Hydrogen at the focus of a hard spheroid

Let r₁ and r₂ be the distances from z = −0.5 and z = 0.5 on the axis. An electron is kept to r₁ + r₂ < 5, with ψ = 0 on the boundary and H = −½∇² − 1/r₂, in atomic units. Enclose E, the lowest level with L_z = 0, in the 3D continuum.

Bounds are rounded outwards (lower ones down, upper ones up), as are the least and greatest ratios before they are added. Gaps come from the printed numbers.

Removing the wall gives E ≥ −1/2. The ball of radius 2 about the nucleus fits inside, so a local-energy bound in it gives E ≤ −0.1249. The ball of radius 3 contains the cavity, so a local-energy bound in it gives E ≥ −0.4240.

With ξ, η = (r₁ ± r₂) and ψ = f(ξ)g(η), 2r₁r₂(H − ε)ψ/ψ = α(ξ) + β(η), where
  αf = (1 − ξ²)f″ − 2ξf′ − (½εξ² + ξ)f,
  βg = (η² − 1)g″ + 2ηg′ + (½εη² − η)g.
For positive f and g that vanish at the wall, min α + min β ≥ 0 proves E ≥ ε, and max α + max β ≤ 0 proves E ≤ ε, since (H − ε)ψ/ψ then has one sign (Barta). Put ξ = 1 + 4t in f and η = 1 − 2t in g, with derivatives in t from now on. When a quotient's numerator and denominator are expanded in t^j(1 − t)^(n − j), it is a weighted mean of the ratios of their coefficients.

At ε = −0.5:
  αf = −(½t + t²)f″ − (0.5 + 2t)f′ − (0.75 + 2t − 4t²)f, and a finite α needs f″(1) = −(5/3)f′(1),
  f = (1 − t)(17 − 19t + 10t² − 2t³) = 17 − 36t + 29t² − 12t³ + 2t⁴,
  α = (5.25 + 12.25t + 10.5t² − 54.5t³ + 44t⁴ − 8t⁵)/(17 − 19t + 10t² − 2t³),
  with ratios 5.25/17 ≈ 0.30882, 38.5/66 ≈ 0.58333, 112/104 ≈ 1.07692, 103/84 ≈ 1.22619, 41.75/35 ≈ 1.19286, 9.5/6 ≈ 1.58333.
  βg = −(t − t²)g″ − (1 − 2t)g′ − (1.25 − 3t + t²)g,
  g = 8 − 8t + 4t² − t³,
  β = (−2 + 2t − 4t² + 9.25t³ − 7t⁴ + t⁵)/(8 − 8t + 4t² − t³),
  with ratios −2/8 ≈ −0.25000, −8/32 ≈ −0.25000, −16/52 ≈ −0.30769, −10.75/43 ≈ −0.25000, −2.5/18 ≈ −0.13889, −0.75/3 ≈ −0.25000.
Since 0.3088 − 0.3077 > 0, E ≥ −0.5.

At ε = −0.27:
  αf = −(½t + t²)f″ − (0.5 + 2t)f′ − (0.865 + 2.92t − 2.16t²)f,
  f = (1 − t)(63 − 67t + 40t² − 15t³ + 3t⁴) = 63 − 130t + 107t² − 55t³ + 18t⁴ − 3t⁵,
  α = (10.505 − 15.005t + 13.62t² − 16.045t³ + 37.605t⁴ − 41.16t⁵ + 6.48t⁶)/(63 − 67t + 40t² − 15t³ + 3t⁴),
  with ratios 10.505/63 ≈ 0.1667, 48.025/311 ≈ 0.1544, 96.17/650 ≈ 0.1480, 98.485/735 ≈ 0.1340, 78.715/473 ≈ 0.1664, 28.4/164 ≈ 0.1732, −4/24 ≈ −0.1667.
  βg = −(t − t²)g″ − (1 − 2t)g′ − (1.135 − 2.54t + 0.54t²)g,
  g = 14 − 13t + 5t² − t³,
  β = (−2.89 + 4.315t − 7.255t² + 8.855t³ − 5.24t⁴ + 0.54t⁵)/(14 − 13t + 5t² − t³),
  with ratios −2.89/14 ≈ −0.2064, −10.135/57 ≈ −0.1778, −18.895/93 ≈ −0.2032, −15.92/76 ≈ −0.2095, −6.485/31 ≈ −0.2092, −1.675/5 ≈ −0.3350.
Since 0.174 − 0.177 < 0, E ≤ −0.27.

Polynomials fitted to flatten α and β do better, and are checked exactly. Numerical solutions guide the fits and each ε. The ranges are taken at ε ≈ E, and gaps are relative to the free level's binding 1/2. Degrees 2 and 3 gave no enclosure.
degree | range of α | range of β | lower | upper | relative gap | seconds
4 | 0.091 | 4.9e-4 | −0.348 | −0.269 | 0.16 | 0.2
6 | 9.7e-4 | 9.0e-7 | −0.30289 | −0.30217 | 0.0014 | 0.2
8 | 3.7e-6 | 8.0e-10 | −0.3024515 | −0.3024489 | 5.2e-6 | 0.2
11 | 3.4e-10 | 8.8e-15 | −0.30245010061 | −0.30245010037 | 4.8e-10 | 0.2
α and β approach the separation constants 0.2132 and −0.2132 (uncertified).

Scaling the wall and both foci together:
focus's z | lower | upper
0.35 | 0.15443 | 0.15444
0.45 | −0.21151 | −0.21150
0.5 | −0.30246 | −0.30245
0.7 | −0.45197 | −0.45196